From D towards DQG, one inequality at a time: thiophosgene (CSCl₂) with C–S at 2.3 Å, (6e, 5o)

The model geometry is planar C2v, with these bond lengths in Å: each C–Cl 1.73; C–S 1.60. Angle: Cl1–C–Cl2 111°. From there C–S is set to 2.3 Å, the pieces moving rigidly. H is the Coulomb Hamiltonian of 6 electrons in the 5 natural orbitals of a ¹A₁ CASSCF/def2-SVP solution, with 25 inner orbitals (12 a₁, 2 a₂, 2 b₁, 9 b₂) kept full. This finite model is defined by its integrals in double precision, and its lower bounds say nothing about the continuum.

Orbitals (C2v labels; main atomic weights):
1 (b₁): π(C–Cl); Cl 3p 89%, C 2p 10%
2 (a₁): σ(C–S); S 3p 45%, C 2p 32%
3 (b₁): π(C–S); S 3p 63%, C 2p 35%
4 (b₁): π*(C–S); C 2p 54%, S 3p 37%
5 (a₁): σ*(C–S); S 3p 54%, C 2p 21%

The determinant Φ with occupations |22200⟩ lies at −1353.7205 hartree. E is H's lowest singlet eigenvalue, in millihartree (mEh) from there, and −E will be called the correlation energy. Starting from the D lower bound, how much does each short violated inequality of type Q or G buy?

Energy bounds are rounded outwards (lower ones down, upper ones up). The gaps and percentages that follow come from the printed numbers.

⟨H⟩ is linear in the one- and two-electron density matrices (the moments), so its minimum under conditions that every state obeys is a lower bound, here certified in interval arithmetic. The minimizing moments are called the optimum. With annihilators a, occupations n = a†a and their total N, ⟨B†B⟩ ≥ 0 for any linear combination B of monomials aa (D), a†a† (Q) or a†a (G). The moments are spin-invariant, and obey the sum rules ⟨X(N − 6)⟩ = ⟨XS_z⟩ = 0 for X = 1 or a†a.

Full CI (28 ¹A₁ functions) gives a state Ψ with the leading weights |22200⟩ 0.775, |22020⟩ 0.120, |21111⟩ 0.053, |20202⟩ 0.027, |20022⟩ 0.014, |21021⟩ 0.0042 and occupations 1.998, 1.854, 1.664, 0.337, 0.146. Ψ proves E ≤ −128.52 and is numerically exact, so a lower bound's gap to that is its own slack. D gives E ≥ −1304.7, a gap of 915% of the correlation energy, and DQG gives E ≥ −134.30 (4.5%, in 0.05 s). Each step below finds a few monomials that expose a violation in the last optimum, imposes the condition on all their combinations (a small block of its matrix), and minimizes again. Progress is given as a share of the way from D to DQG. Moments are uncertified, and those of the D optimum include the occupations 2.871, 2.562, 0.087, 0.043, 0.438.

Step 1. The optimum violates G on orbitals 1 [π(C–Cl)] and 2 [σ(C–S)]. For B = a†₁↑a₂↓, B†B = (1−n₁↑)n₂↓ = n₂↓ − n₁↑n₂↓ has the mean 0.001 in Ψ, but −2.493 in that optimum. Then E ≥ −1094.6, up by 210.1, and 18% of the way.

Step 2. The optimum violates Q on orbital 1 [π(C–Cl)]. For B = a†₁↑a†₁↓, B†B = (1−n₁↑)(1−n₁↓) = 1 − n₁↑ − n₁↓ + n₁↑n₁↓ has the rounded mean 0.000 in Ψ, but −1.330 in that optimum. Then E ≥ −962.1, up by 132.5, and 29% of the way.

Step 3. The optimum violates G on orbitals 1 [π(C–Cl)], 2 [σ(C–S)] and 3 [π(C–S)]. Take B₁ = a†₁↑a₂↑ and B₂ = a†₃↑a₂↑.
rounded mean of | Ψ | after step 2
B₁†B₁ = (1−n₁↑)n₂↑ = n₂↑ − n₁↑n₂↑ | 0.001 | 0.210
B₂†B₂ = n₂↑(1−n₃↑) = n₂↑ − n₂↑n₃↑ | 0.150 | −0.177
B₁†B₂ = −n₂↑a†₃↑a₁↑ | 0.000 | 0.722
The last column's −0.177 for B₂ is already impossible, and the cross term makes it worse. For B = B₁ − B₂, ⟨B†B⟩ = 0.210 − 0.177 − 2×0.722 = −1.411, against 0.151 in Ψ. Then E ≥ −944.4, up by 17.7, and 31% of the way.

Step 4. The optimum violates G on orbitals 3 [π(C–S)] and 4 [π*(C–S)]. Take B₁ = a†₄↑a₃↓ and B₂ = a†₃↑a₄↓.
rounded mean of | Ψ | after step 3
B₁†B₁ = n₃↓(1−n₄↑) = n₃↓ − n₃↓n₄↑ | 0.812 | 0.457
B₂†B₂ = (1−n₃↑)n₄↓ = n₄↓ − n₃↑n₄↓ | 0.149 | 0.110
B₁†B₂ = a†₃↓a₄↑a†₃↑a₄↓ = −a†₃↑a†₃↓a₄↓a₄↑ | 0.324 | 1.149
In the last column the cross term's size exceeds the Cauchy–Schwarz limit √(0.457×0.110) = 0.224. For B = B₁ − B₂, ⟨B†B⟩ = 0.457 + 0.110 − 2×1.149 = −1.731, against 0.313 in Ψ. Then E ≥ −934.8, up by 9.6, and 32% of the way.

Step 5. The optimum violates G on orbitals 2 [σ(C–S)], 3 [π(C–S)], 4 [π*(C–S)] and 5 [σ*(C–S)]. Take B₁ = a†₄↑a₅↓ and B₂ = a†₃↑a₂↓.
rounded mean of | Ψ | after step 4
B₁†B₁ = (1−n₄↑)n₅↓ = n₅↓ − n₄↑n₅↓ | 0.030 | 0.127
B₂†B₂ = n₂↓(1−n₃↑) = n₂↓ − n₂↓n₃↑ | 0.125 | 0.101
B₁†B₂ = a†₅↓a₄↑a†₃↑a₂↓ = a†₃↑a†₅↓a₄↑a₂↓ | −0.012 | 0.592
In the last column the cross term's size exceeds the Cauchy–Schwarz limit √(0.127×0.101) = 0.113. For B = B₁ − B₂, ⟨B†B⟩ = 0.127 + 0.101 − 2×0.592 = −0.956, against 0.179 in Ψ. Then E ≥ −915.7, up by 19.1, and 33% of the way.

Step 6. The optimum violates G on orbitals 2 [σ(C–S)] and 3 [π(C–S)]. Take B₁ = a†₃↓a₂↓ and B₂ = a†₂↑a₃↑.
rounded mean of | Ψ | after step 5
B₁†B₁ = n₂↓(1−n₃↓) = n₂↓ − n₂↓n₃↓ | 0.150 | 0.139
B₂†B₂ = (1−n₂↑)n₃↑ = n₃↑ − n₂↑n₃↑ | 0.055 | −0.210
B₁†B₂ = a†₂↓a₃↓a†₂↑a₃↑ = a†₂↑a†₂↓a₃↓a₃↑ | 0.020 | −0.931
The last column's −0.210 for B₂ is already impossible, and the cross term makes it worse. For B = B₁ + B₂, ⟨B†B⟩ = 0.139 − 0.210 − 2×0.931 = −1.933, against 0.245 in Ψ. Then E ≥ −892.9, up by 22.8, and 35% of the way.

Step 7. The optimum violates Q on orbitals 1 [π(C–Cl)] and 3 [π(C–S)]. Take B₁ = a†₁↑a†₁↓ and B₂ = a†₁↑a†₃↓.
rounded mean of | Ψ | after step 6
B₁†B₁ = (1−n₁↑)(1−n₁↓) = 1 − n₁↑ − n₁↓ + n₁↑n₁↓ | 0.000 | 0.000
B₂†B₂ = (1−n₁↑)(1−n₃↓) = 1 − n₁↑ − n₃↓ + n₁↑n₃↓ | 0.000 | −0.005
B₁†B₂ = −(1 − n₁↑)a†₃↓a₁↓ | 0.000 | 0.416
The last column's −0.005 for B₂ is already impossible, and the cross term makes it worse. For B = B₁ − B₂, ⟨B†B⟩ = 0.000 − 0.005 − 2×0.416 = −0.837, against 0.000 in Ψ. Then E ≥ −877.7, up by 15.2, and 36% of the way.

Step 8. The optimum violates Q on orbitals 1 [π(C–Cl)] and 2 [σ(C–S)]. Take B₁ = a†₁↑a†₁↓ and B₂ = a†₂↑a†₂↓.
rounded mean of | Ψ | after step 7
B₁†B₁ = (1−n₁↑)(1−n₁↓) = 1 − n₁↑ − n₁↓ + n₁↑n₁↓ | 0.000 | 0.003
B₂†B₂ = (1−n₂↑)(1−n₂↓) = 1 − n₂↑ − n₂↓ + n₂↑n₂↓ | 0.044 | −0.007
B₁†B₂ = a₁↓a₁↑a†₂↑a†₂↓ = a†₂↑a†₂↓a₁↓a₁↑ | 0.001 | −0.479
The last column's −0.007 for B₂ is already impossible, and the cross term makes it worse. For B = B₁ + B₂, ⟨B†B⟩ = 0.003 − 0.007 − 2×0.479 = −0.962, against 0.046 in Ψ. Then E ≥ −877.0, up by 0.7, and 37% of the way.

Step 9. The optimum violates G on orbitals 1 [π(C–Cl)] and 2 [σ(C–S)]. For B = a†₂↑a₁↓, B†B = n₁↓(1−n₂↑) = n₁↓ − n₁↓n₂↑ has the mean 0.073 in Ψ, but −0.342 in that optimum. Then E ≥ −868.9, up by 8.1, and 37% of the way.

Step 10. The optimum violates G on orbitals 2 [σ(C–S)] and 5 [σ*(C–S)]. Take B₁ = a†₅↓a₂↓ and B₂ = a†₂↑a₅↑.
rounded mean of | Ψ | after step 9
B₁†B₁ = n₂↓(1−n₅↓) = n₂↓ − n₂↓n₅↓ | 0.915 | 0.557
B₂†B₂ = (1−n₂↑)n₅↑ = n₅↑ − n₂↑n₅↑ | 0.061 | 0.073
B₁†B₂ = a†₂↓a₅↓a†₂↑a₅↑ = a†₂↑a†₂↓a₅↓a₅↑ | −0.186 | −0.651
In the last column the cross term's size exceeds the Cauchy–Schwarz limit √(0.557×0.073) = 0.202. For B = B₁ + B₂, ⟨B†B⟩ = 0.557 + 0.073 − 2×0.651 = −0.672, against 0.604 in Ψ. Then E ≥ −845.6, up by 23.3, and 39% of the way.

Some later steps, taken in the same way:
step | type | the block's lowest eigenvalue | E ≥ | of the way | gap over −E
15 | G | −0.26 | −797.3 | 43% | 520%
20 | G | −0.23 | −732.8 | 49% | 470%
30 | Q | −0.18 | −541.8 | 65% | 322%
40 | Q | −0.11 | −486.6 | 70% | 279%

At step 10, withdrawing the block of step 1, 2, 3, 4, 5, 6, 7, 8, 9 or 10 would cost under 0.1, under 0.1, 28.6, 30.1, 53.9, 17.0, 33.1, 1.0, 8.5 or 23.3 mEh. After step 40, the whole matrices still have an eigenvalue of −0.33 in Q and −1.3 in G.